Closed-walk bounds for the Γ-matrix Kitaev model on a four-coordinated hexagonal net, K = (3, 1)

Spins 3/2, each with five anticommuting Hermitian matrices Γ that square to 1, sit on an infinite four-coordinated hexagonal net. Its 3D cell has six sites (A1 to A6), and A5(0,0,−1) is A5 shifted by (0,0,−1) cells. Each cell's twelve bonds form two symmetry classes:
class 1, K₁ = 3: A1–A2, A1–A5, A2–A5(0,0,−1), A3–A4, A3–A6, A4–A6(0,0,1) (making chains)
class 2, K₂ = 1: A1–A4(1,0,0), A1–A4(1,0,−2), A2–A3, A2–A3(0,0,−2), A5–A6(0,−1,1), A5–A6(0,−1,−1) (making chains)
A site uses a different Γ for each of its bonds in H = Σ K ΓᵢΓⱼ. Bound the ground-state energy per site, e, without assuming a flux sector.

Bounds are rounded outwards (lower ones down, upper ones up), and any percentage after “over” down. Gaps come from the printed bounds.

Kitaev's mapping turns H into free Majorana fermions with conserved bond signs uᵢⱼ = −uⱼᵢ = ±1. For the best signs, e = −⟨|ε|⟩/2, averaged over the eigenvalues ε of Mᵢⱼ = iKuᵢⱼ. Row sums show |ε| ≤ 8. The moments μₙ = ⟨εⁿ⟩ count closed walks, and odd loops cancel against their reverses. Let w₁, w₂, w₃, w₄, w₅ be the mean product of iu around these loops, from −1 (π flux) to 1:
w₁: A1–A2–A3–A2(0,0,2)–A1(0,0,2)–A4(1,0,0), six hexagons a cell
w₂: A1–A2–A3–A2(0,0,2)–A5(0,0,1)–A1(0,0,1)–A2(0,0,1)–A5, six octagons a cell
w₃: A1–A2–A3–A4–A6(0,0,1)–A3(0,0,1)–A2(0,0,1)–A5, six octagons a cell
w₄: A1–A2–A3–A6–A4(0,0,−1)–A3(0,0,−1)–A2(0,0,1)–A5, three octagons a cell
w₅: A2–A3–A4–A6(0,0,1)–A5(0,1,0)–A6(0,0,−1)–A4(0,0,−2)–A3(0,0,−2), six octagons a cell
With ΣK² = 20 at A1,
  μ₂ = 20
  μ₄ = 636
  μ₆ = 23240 + 108w₁
  μ₈ = 912364 + 14112w₁ + 11664w₂ + 11664w₃ + 5832w₄ + 1296w₅
  μ₁₀ = 37467000 + 1221660w₁ + 1516320w₂ + 1516320w₃ + 758160w₄ + 194400w₅ + 152460v
where −1 ≤ v ≤ 1 averages the 90 further loops a cell that 10 steps can trace.

Cauchy–Schwarz gives e ≥ −√μ₂/2 ≥ −2.2361. An even polynomial that touches t = |ε| from above at 3 and 6 uses more:
  32076 + 6075t² − 108t⁴ + t⁶ − 26244t = (t − 3)²(t − 6)²(99 + 18t + t²) ≥ 0.
Averaging gives 26244⟨|ε|⟩ ≤ 108128 + 108w₁, which is at most 108236, at w₁ = 1. So e ≥ −27059/13122 > −2.0622.

For a trial sector, take u = 1 along each bond as listed, but −1 on A3–A4 and A4–A6(0,0,1), repeated by (1,2,0), (1,0,0) and (0,0,1). Then w₁ = 1, w₂ = −1, w₃ = −1, w₄ = 1 and w₅ = 1, and this sector has μ₄ = 636 and μ₆ = 23348. Hölder's inequality gives e ≤ −√(μ₂³/μ₄)/2 ≤ −1.7733, and polynomials under |ε| of degree 8, 12 and 32 give −1.9401, −1.9777 and −2.0156. An uncertified band sum is −2.0195.

Any even polynomial above |ε| on [0, 8] bounds e from below once every loop is given its worst flux. A linear program picks one of each degree, and Sturm's theorem checks it. The last two columns describe the uncertified optimum, and like the gap they use the loop relations.
degree | loop types | e ≥ | with loop relations | relative gap to −2.0156 | touches at t | w₁, w₂, w₃, w₄
2 | 0 | −2.2361 | −2.2361 | 11% | 4.5 | –
4 | 0 | −2.1397 | −2.1397 | 6.2% | 3.8, 8.0 | –
6 | 1 | −2.0590 | −2.0590 | 2.2% | 2.6, 6.2 | 1
8 | 5 | −2.0550 | −2.0499 | 1.7% | 2.5, 6.0, 8.0 | 1, −1, −1, 1
10 | 15 | −2.0433 | −2.0354 | 0.98% | 2.0, 4.6, 6.5 | 1, −1, −1, 1
12 | 74 | −2.0433 | −2.0317 | 0.80% | 1.9, 4.3, 6.4, 8.0 | 1, −1, −1, 1
14 | 355 | −2.0433 | −2.0272 | 0.58% | 1.6, 3.8, 6.0, 6.7 | 1, −1, −1, 1
Two loops of type 1 merge into one of type 5, whose sign is their product. That relation requires 2w₁ − w₅ ≤ 1. Without the relations, the optimum at degree 8 has w₁ = 1 and w₅ = −1, which makes the left side 3.

The best lower bound is the table's entry for degree 14 with loop relations, from a separate polynomial that isn't printed. So −2.0272 ≤ e ≤ −2.0156. At degree 14 with the loop relations, w₂ ≥ 0.69 would force e ≥ −2.0154, so over 15% of those octagons have π flux. The 0.0116 between the bounds is too wide for this energy argument to fix the sign of w₁, w₂ or w₃. Only w₁, w₂ and w₃ were tested in this way.